A sum of squares for two coupled anharmonic coordinates

(a) A particle in two dimensions has H = −∇² + V with V = x⁴ + 2x²y² + 9y² (ħ²/2m = 1). E₀ is its lowest energy. Enclose E₀ between a sum of squares and a Gaussian.
(b) As in (a), with V = 9x⁴ + 2x²y² + 9y².

Bounds are rounded outwards (lower ones down, upper ones up). Gaps and percentages come from the rounded numbers as printed.

(a) For any real vector field W, H = ΣAᵢ†Aᵢ + U with Aᵢ = ∂ᵢ + Wᵢ and U = V + div W − |W|². So E₀ ≥ min U.

W = (x, y) has div W = 2 and |W|² = x² + y², so
  U = x⁴ + 2x²y² − x² + 8y² + 2
    = (x² − 1/2)² + 2x²y² + 8y² + 7/4
and E₀ ≥ 7/4 = 1.75.

W = (x, 3y) has div W = 4 and |W|² = x² + 9y², so
  U = x⁴ + 2x²y² − x² + 4
    = (x² − 1/2)² + 2x²y² + 15/4
and E₀ ≥ 15/4 = 3.75.

Upper bound. Let ψ² be Gaussian with variances (α, β) and mean 0, so that its kinetic energy is 1/(4α) + 1/(4β). Here ⟨V⟩ = 3α² + 2αβ + 9β. With α = 1/3 and β = 1/6, E₀ ≤ (3/4 + 3/2) + (1/3 + 1/9 + 3/2) = 151/36 < 4.195.

So 3.750 ≤ E₀ ≤ 4.195, a gap of 11% of the zero-point energy. Numerically (uncertified) E₀ ≈ 4.1733. On the same scale the lower bounds 1.750 and 3.750 miss it by 58% and 10%, and the upper by 0.52%.

(b) W = (5x/2, 5y/2) has div W = 5 and |W|² = 25x²/4 + 25y²/4, so
  U = 9x⁴ + 2x²y² − 25x²/4 + 11y²/4 + 5
    = 9(x² − 25/72)² + 2x²y² + 11y²/4 + 2255/576
and E₀ ≥ 2255/576 > 3.914.

W = (2x, 3y) has div W = 5 and |W|² = 4x² + 9y², so
  U = 9x⁴ + 2x²y² − 4x² + 5
    = 9(x² − 2/9)² + 2x²y² + 41/9
and E₀ ≥ 41/9 > 4.555.

Upper bound. Here ⟨V⟩ = 27α² + 2αβ + 9β. With α = 1/6 and β = 1/6, E₀ ≤ (3/2 + 3/2) + (3/4 + 1/18 + 3/2) = 191/36 < 5.306.

So 4.555 ≤ E₀ ≤ 5.306, a gap of 14% of the zero-point energy. Numerically (uncertified) E₀ ≈ 5.2623. On the same scale the lower bounds 3.914 and 4.555 miss it by 26% and 13%, and the upper by 0.83%.